Spin-1 Ising chain, with J₁, J₂, K₁, D and h

An infinite chain has spins S = 0 or ±1. The energy is the sum over i of w = J₁Sᵢ₋₁Sᵢ + J₂Sᵢ₋₂Sᵢ + K₁Sᵢ₋₁²Sᵢ² + DSᵢ² − hSᵢ. Bound the least energy per site, E₀, over all sequences, for (J₁, J₂, K₁, D, h) = (3, 4, 1, 3, 4), (5, 3, 2, 2, 1) and (−1, 6, 4, 3, 15).

A sequence is a walk v → v′ on 9 states, the last two symbols, and w(x) is the cost of appending x. For any function u, u(v′) − u(v) telescopes, so E₀ ≥ min [w + u(v′) − u(v)] over all steps. Any cycle's mean cost is an upper bound, and the best u reaches the minimum mean cycle.

For (3, 4, 1, 3, 4), no step is cheaper than appending + to −−, so E₀ ≥ −3 − 4 + 1 + 3 − 4 = −7. Howard's policy iteration chooses one step p from each state, at first the cheapest. It keeps the best cycle, reroutes the states that miss it, and solves u(v) = w − (cycle mean) + u(v′) along p. The next round takes the steps of least w + u(v′). The table gives each round's p, after rerouting, and its u.

v | w(+) | w(0) | w(−) | p₁ | u₁ | p₂ | u₂ | p₃ | u₃
++ | 7 | 0 | 1 | 0 | 1/3 | − | −8/3 | − | 0
+0 | 3 | 0 | 3 | 0 | 0 | 0 | 0 | − | 8/7
+− | 1 | 0 | 7 | 0 | −4 | 0 | −4 | 0 | −12/7
0+ | 3 | 0 | 5 | 0 | 1/3 | 0 | 1/3 | 0 | 13/7
00 | −1 | 0 | 7 | + | −1/3 | + | −1/3 | + | 11/7
0− | −3 | 0 | 11 | + | −3 | 0 | −4 | + | −18/7
−+ | −1 | 0 | 9 | + | −1/3 | + | −10/3 | + | −2/7
−0 | −5 | 0 | 11 | + | −13/3 | + | −13/3 | + | −17/7
−− | −7 | 0 | 15 | + | −7 | + | −10 | + | −46/7

Gaps are relative to the full range of the energy per site, from the minimum to the maximum mean cycle, 110/7.
Round 1: repeating (0+0) gives E₀ ≤ −1/3. The worst step, ++ → +−, gives E₀ ≥ 1 − 4 − 1/3 = −10/3, a gap of 19%.
Round 2: repeating (0+0) gives E₀ ≤ −1/3. The worst step, 0− → −+, gives E₀ ≥ −3 − 10/3 + 4 = −7/3, a gap of 13%.
Round 3: repeating (−0+0−++) gives E₀ ≤ −5/7. Take u = u₃. Then no excess Δ = w + u(v′) − u(v) + 5/7 is negative:

v | u | Δ(+) | Δ(0) | Δ(−)
++ | 0 | 54/7 | 13/7 | 0
+0 | 8/7 | 31/7 | 8/7 | 0
+− | −12/7 | 22/7 | 0 | 20/7
0+ | 13/7 | 13/7 | 0 | 15/7
00 | 11/7 | 0 | 5/7 | 25/7
0− | −18/7 | 0 | 6/7 | 54/7
−+ | −2/7 | 0 | 15/7 | 58/7
−0 | −17/7 | 0 | 33/7 | 81/7
−− | −46/7 | 0 | 34/7 | 110/7

Δ vanishes along 0− → −+ → ++ → +− → −0 → 0+ → +0 → 0−, which repeats (++−0+0−), so E₀ = (3K₁ + 5D − J₁ − 4J₂ − h)/7 = −5/7. No other cycle ties. A cheapest fault, …(++−0+0−) 0+0− (++−0+0−)…, pays 6/7 on 0− → −0. Now vary h ≥ 0 alone. As E₀ is concave, certificates at the crossings and limits (not shown) prove the whole table.

a ground state | E₀ | range
(+0−0) | −1/2 | 0 ≤ h ≤ 5/2
(++−0+0−) | (−1 − h)/7 | 5/2 ≤ h ≤ 6
(+00) | (3 − h)/3 | 6 ≤ h ≤ 9
(++00) | (5 − h)/2 | 9 ≤ h ≤ 13
(++0) | (14 − 2h)/3 | 13 ≤ h ≤ 19
(+) | 11 − h | h ≥ 19

For (5, 3, 2, 2, 1), no step is cheaper than appending + to −−, so E₀ ≥ −5 − 3 + 2 + 2 − 1 = −5.

v | w(+) | w(0) | w(−) | p₁ | u₁ | p₂ | u₂ | p₃ | u₃
++ | 11 | 0 | −3 | − | −5 | 0 | 2/3 | − | −7/3
+0 | 4 | 0 | 0 | 0 | 0 | − | 0 | − | 0
+− | 1 | 0 | 7 | 0 | −2 | 0 | 0 | 0 | 0
0+ | 8 | 0 | 0 | 0 | 0 | 0 | 2/3 | 0 | 2/3
00 | 1 | 0 | 3 | 0 | 0 | + | 7/3 | + | 7/3
0− | −2 | 0 | 10 | + | −2 | + | −2/3 | + | −2/3
−+ | 5 | 0 | 3 | 0 | 0 | 0 | 2/3 | 0 | 2/3
−0 | −2 | 0 | 6 | + | −2 | + | −2/3 | + | −2/3
−− | −5 | 0 | 13 | + | −5 | + | −11/3 | + | −11/3

Gaps are relative to the full range, 41/3.
Round 1: repeating (0) gives E₀ ≤ 0. A worst step, +0 → 0−, gives E₀ ≥ −2, a gap of 15%.
Round 2: repeating (−+0) gives E₀ ≤ −2/3. The worst step, ++ → +−, gives E₀ ≥ −3 − 2/3 = −11/3, a gap of 22%.
Round 3: repeating (−+0) gives E₀ ≤ −2/3. Take u = u₃. Then no excess Δ = w + u(v′) − u(v) + 2/3 is negative:

v | u | Δ(+) | Δ(0) | Δ(−)
++ | −7/3 | 35/3 | 3 | 0
+0 | 0 | 16/3 | 3 | 0
+− | 0 | 7/3 | 0 | 4
0+ | 2/3 | 17/3 | 0 | 0
00 | 7/3 | 0 | 2/3 | 2/3
0− | −2/3 | 0 | 2/3 | 23/3
−+ | 2/3 | 8/3 | 0 | 3
−0 | −2/3 | 0 | 11/3 | 20/3
−− | −11/3 | 0 | 11/3 | 41/3

Δ vanishes along 0− → −+ → +0 → 0−, which repeats (+0−), so E₀ = (K₁ + 2D − J₁ − J₂)/3 = −2/3. The only other such cycle, (+−0), shares no state with it, so there is no residual entropy. Now vary h ≥ 0 alone.

a ground state | E₀ | range
(+0−) | −2/3 | 0 ≤ h ≤ 11/3
(++−0+0−) | (−1 − h)/7 | 11/3 ≤ h ≤ 17/4
(+00) | (2 − h)/3 | 17/4 ≤ h ≤ 11
(+0) | (5 − h)/2 | 11 ≤ h ≤ 13
(++0) | (14 − 2h)/3 | 13 ≤ h ≤ 22
(+) | 12 − h | h ≥ 22

For (−1, 6, 4, 3, 15), no step is cheaper than appending + to −0, so E₀ ≥ −6 + 3 − 15 = −18.

v | w(+) | w(0) | w(−) | p₁ | u₁ | p₂ | u₂ | p₃ | u₃
++ | −3 | 0 | 17 | + | 0 | 0 | 0 | 0 | 0
+0 | −6 | 0 | 12 | + | −9 | 0 | −21/4 | 0 | −21/4
+− | −1 | 0 | 15 | + | −10 | 0 | −45/4 | 0 | −45/4
0+ | −9 | 0 | 23 | + | −6 | + | −15/4 | + | −15/4
00 | −12 | 0 | 18 | + | −15 | + | −21/2 | + | −21/2
0− | −7 | 0 | 21 | + | −16 | 0 | −45/4 | + | −23/2
−+ | −15 | 0 | 29 | + | −12 | + | −39/4 | + | −39/4
−0 | −18 | 0 | 24 | + | −21 | + | −33/2 | + | −33/2
−− | −13 | 0 | 27 | + | −22 | + | −35/2 | + | −35/2

Gaps are relative to the full range, 129/4.
Round 1: repeating (+) gives E₀ ≤ −3. The worst step, +− → −0, gives E₀ ≥ −21 + 10 = −11, a gap of 25%.
Round 2: repeating (00++) gives E₀ ≤ −21/4. The worst step, 0− → −+, gives E₀ ≥ −7 − 39/4 + 45/4 = −11/2, a gap of 0.78%.
Round 3: repeating (00++) gives E₀ ≤ −21/4. Take u = u₃. Then no excess Δ = w + u(v′) − u(v) + 21/4 is negative:

v | u | Δ(+) | Δ(0) | Δ(−)
++ | 0 | 9/4 | 0 | 11
+0 | −21/4 | 3/4 | 0 | 11
+− | −45/4 | 23/4 | 0 | 14
0+ | −15/4 | 0 | 15/4 | 83/4
00 | −21/2 | 0 | 21/4 | 89/4
0− | −23/2 | 0 | 1/4 | 81/4
−+ | −39/4 | 0 | 39/4 | 131/4
−0 | −33/2 | 0 | 45/4 | 137/4
−− | −35/2 | 0 | 25/4 | 129/4

Δ vanishes along 00 → 0+ → ++ → +0 → 00, which repeats (++00), so E₀ = (J₁ + K₁ + 2D − 2h)/4 = −21/4. No other cycle ties. A cheapest fault, …(++00) ++0++00 (++00)…, pays 3/4 on +0 → 0+. Now vary h ≥ 0 alone.

a ground state | E₀ | range
(+0−0) | −3/2 | 0 ≤ h ≤ 15/2
(++00) | (9 − 2h)/4 | 15/2 ≤ h ≤ 33/2
(++0) | (15 − 2h)/3 | 33/2 ≤ h ≤ 21
(+) | 12 − h | h ≥ 21